Ground-state bootstrap of a soft mode with three components

On the whole of ℝ³, with ħ = 1, H = ½(p_x² + p_y² + p_z²) + V and
  V = 0.5(x² + y² + z²) + 0.1(x² + y² + z²)² − 0.25(x²y² + x²z² + y²z²) − (x + y + z) + 0.5(xy + yz + xz).
Bound the ground energy E₀ on both sides.

Bounds, including derived ones, are rounded outwards (lower ones down, upper ones up). Widths and growth factors come from the printed numbers, and keep two significant digits.

Expanded, V = 0.1x⁴ − 0.05x²y² − 0.05x²z² + 0.1y⁴ − 0.05y²z² + 0.1z⁴ + 0.5x² + 0.5xy + 0.5xz + 0.5y² + 0.5yz + 0.5z² − x − y − z. The ground state is invariant under (y, z) → (z, y) and (x, y) → (y, x). The partial derivatives of V are
  V_x = 0.4x³ − 0.1xy² − 0.1xz² + x + 0.5y + 0.5z − 1
  V_y = −0.1x²y + 0.4y³ − 0.1yz² + 0.5x + y + 0.5z − 1
  V_z = −0.1x²z − 0.1y²z + 0.4z³ + 0.5x + 0.5y + z − 1
Stationarity, ⟨[H, O]⟩ = 0, gives
  O = xp_x: ⟨p_x²⟩ = 0.4⟨x⁴⟩ − 0.1⟨x²y²⟩ − 0.1⟨x²z²⟩ + ⟨x²⟩ + 0.5⟨xy⟩ + 0.5⟨xz⟩ − ⟨x⟩
  O = p_x: 0.4⟨x³⟩ − 0.1⟨xy²⟩ − 0.1⟨xz²⟩ + ⟨x⟩ + 0.5⟨y⟩ + 0.5⟨z⟩ − 1 = 0
So E₀ = ⟨ε⟩, with ε = 0.3x⁴ − 0.15x²y² − 0.15x²z² + 0.3y⁴ − 0.15y²z² + 0.3z⁴ + x² + xy + xz + y² + yz + z² − 1.5x − 1.5y − 1.5z.

Every state has ⟨O†O⟩ ≥ 0, and the ground state also has ⟨O†[H, O]⟩ ≥ 0, as O cannot lower its energy. For O = ∂_x + W, with a polynomial W, these are ⟨P⟩ ≥ 0 and ⟨N⟩ ≥ 0, where
  P = xV_x + W² − W_x, N = ½V_xx − 2WV_x + 0.5|∇W|², and likewise in the other variables.

From below:
  O = ∂_x − 0.6 + 0.95x + 0.24y + 0.24z + 0.17x² − 0.06y² − 0.06z²: P₁ = 0.4289x⁴ − 0.1204x²y² − 0.1204x²z² + 0.0036y⁴ + 0.0072y²z² + 0.0036z⁴ + 0.323x³ + 0.0816x²y + 0.0816x²z − 0.114xy² − 0.114xz² − 0.0288y³ − 0.0288y²z − 0.0288yz² − 0.0288z³ + 1.6985x² + 0.956xy + 0.956xz + 0.1296y² + 0.1152yz + 0.1296z² − 2.48x − 0.288y − 0.288z − 0.59
  O = ∂_y − 0.6 + 0.24x + 0.95y + 0.24z − 0.06x² + 0.17y² − 0.06z²: P₂ = 0.0036x⁴ − 0.1204x²y² + 0.0072x²z² + 0.4289y⁴ − 0.1204y²z² + 0.0036z⁴ − 0.0288x³ − 0.114x²y − 0.0288x²z + 0.0816xy² − 0.0288xz² + 0.323y³ + 0.0816y²z − 0.114yz² − 0.0288z³ + 0.1296x² + 0.956xy + 0.1152xz + 1.6985y² + 0.956yz + 0.1296z² − 0.288x − 2.48y − 0.288z − 0.59
  O = ∂_z − 0.6 + 0.24x + 0.24y + 0.95z − 0.06x² − 0.06y² + 0.17z²: P₃ = 0.0036x⁴ + 0.0072x²y² − 0.1204x²z² + 0.0036y⁴ − 0.1204y²z² + 0.4289z⁴ − 0.0288x³ − 0.0288x²y − 0.114x²z − 0.0288xy² + 0.0816xz² − 0.0288y³ − 0.114y²z + 0.0816yz² + 0.323z³ + 0.1296x² + 0.1152xy + 0.956xz + 0.1296y² + 0.956yz + 1.6985z² − 0.288x − 0.288y − 2.48z − 0.59
  ε − 0.5P₁ − 0.5P₂ − 0.5P₃ = 0.08195x⁴ − 0.0332x²y² − 0.0332x²z² + 0.08195y⁴ − 0.0332y²z² + 0.08195z⁴ − 0.1327x³ + 0.0306x²y + 0.0306x²z + 0.0306xy² + 0.0306xz² − 0.1327y³ + 0.0306y²z + 0.0306yz² − 0.1327z³ + 0.02115x² − 0.0136xy − 0.0136xz + 0.02115y² − 0.0136yz + 0.02115z² + 0.028x + 0.028y + 0.028z + 0.885
This equals 0.857 + vᵀGv, where the positive pivots of G's Gaussian elimination show that it is a sum of squares:
  v = (z², y², x², z, y, x, 1), G = [0.08195, −0.0166, −0.0166, −0.06635, 0.0153, 0.0153, −0.02; −0.0166, 0.08195, −0.0166, 0.0153, −0.06635, 0.0153, −0.02; −0.0166, −0.0166, 0.08195, 0.0153, 0.0153, −0.06635, −0.02; −0.06635, 0.0153, 0.0153, 0.06115, −0.0068, −0.0068, 0.014; 0.0153, −0.06635, 0.0153, −0.0068, 0.06115, −0.0068, 0.014; 0.0153, 0.0153, −0.06635, −0.0068, −0.0068, 0.06115, 0.014; −0.02, −0.02, −0.02, 0.014, 0.014, 0.014, 0.028], pivots ≈ 0.082, 0.079, 0.074, 0.0073, 5.9×10⁻⁴, 4.5×10⁻⁴, 0.0033
Hence E₀ ≥ 0.857.

From above:
  O = ∂_x + 1.4x: N₄ = −1.12x⁴ + 0.28x²y² + 0.28x²z² − 2.2x² − 1.4xy − 1.4xz − 0.05y² − 0.05z² + 2.8x + 1.48
  O = ∂_y + 1.4y: N₅ = 0.28x²y² − 1.12y⁴ + 0.28y²z² − 0.05x² − 1.4xy − 2.2y² − 1.4yz − 0.05z² + 2.8y + 1.48
  O = ∂_z + 1.4z: N₆ = 0.28x²z² + 0.28y²z² − 1.12z⁴ − 0.05x² − 1.4xz − 0.05y² − 1.4yz − 2.2z² + 2.8z + 1.48
  −ε − 0.4N₄ − 0.4N₅ − 0.4N₆ − 0.2V_x − 0.2V_y − 0.2V_z = 0.148x⁴ − 0.074x²y² − 0.074x²z² + 0.148y⁴ − 0.074y²z² + 0.148z⁴ − 0.08x³ + 0.02x²y + 0.02x²z + 0.02xy² + 0.02xz² − 0.08y³ + 0.02y²z + 0.02yz² − 0.08z³ − 0.08x² + 0.12xy + 0.12xz − 0.08y² + 0.12yz − 0.08z² − 0.02x − 0.02y − 0.02z − 1.176
This is −1.4 plus a sum of squares, whose exact Gram matrix has size 10.
Hence E₀ ≤ 1.4.

Give weight 1 to x, y and z and weight 2 to each momentum. Both conditions, for all O up to a total weight, and stationarity, for products of two such O, form a semidefinite program in the moments. Its least and greatest ⟨H⟩ bound E₀, and its duals are checked exactly. The width between the bounds is relative to the zero-point energy, E₀ − min V ≈ 1.73.

constraints | free moments | lower | upper | width | seconds
⟨V⟩ with position moments only | 10 | −0.7411 | none | — | 0.02
weight 2, without ⟨O†[H, O]⟩ ≥ 0 | 9 | 0.87 | none | — | 0.04
weight 2 (13 operators) | 13 | 0.87 | 1.22 | 0.20 | 0.06
weight 3 (32 operators) | 34 | 0.9836 | 0.9909 | 0.0042 | 0.2
weight 4 (71 operators) | 62 | 0.9850230 | 0.985077 | 3.1×10⁻⁵ | 2
weight 5 (140 operators) | 118 | 0.98502759 | 0.98502763 | 2.3×10⁻⁸ | 18

Trial states give E₀ ≤ 1.028 (Hartree product) and E₀ ≤ 0.98502761 (24 oscillator states a variable). The bootstrap's upper bound passes the first at weight 3.

With constraints left out at weight 3, each bound's distance from the opposite end of the best interval, [0.98502759, 0.98502761], grows by the factor in brackets:

restriction | lower | upper
momenta appear in no product | 0.9799 (×3.6) | 1.19 (×35)
no O above weight 2 mixes variables | 0.9775 (×5.3) | 1.000 (×2.5)
no O above weight 2 mixes three variables | 0.9836 (×1.0) | 0.9909 (×1.0)
⟨O†O⟩ only without momenta | 0.27 (×500) | 1.12 (×23)
⟨O†[H, O]⟩ ≥ 0 only to weight 2, stationarity kept | 0.87 (×81) | 1.22 (×40)

The same constraints bound other means. The further columns are uncertified.

mean of | certified at weight 3 | a loose optimum at weight 2, without ⟨O†[H, O]⟩ ≥ 0 | Hartree product state
x | [0.4077, 0.4098] | 0.39 | 0.41
x² | [0.5966, 0.6029] | 0.64 | 0.58
xy | [0.1075, 0.1108] | 0.078 | 0.17
x⁴ | [0.940, 0.959] | 0.71 | 0.88
p_x² | [0.6088, 0.6129] | 0.54 | 0.62

The covariance of x and y is in [−0.0605, −0.0554], so they are anticorrelated. The variance of x is at least 0.428, so the dipole sum rule makes its polarizability at least 4 × 0.428² ≥ 0.732. The harmonic approximation min V + ½Σω, with min V ≈ −0.741 and ω ≈ 0.89, 0.89, 1.46, gives 0.879, which is provably too low.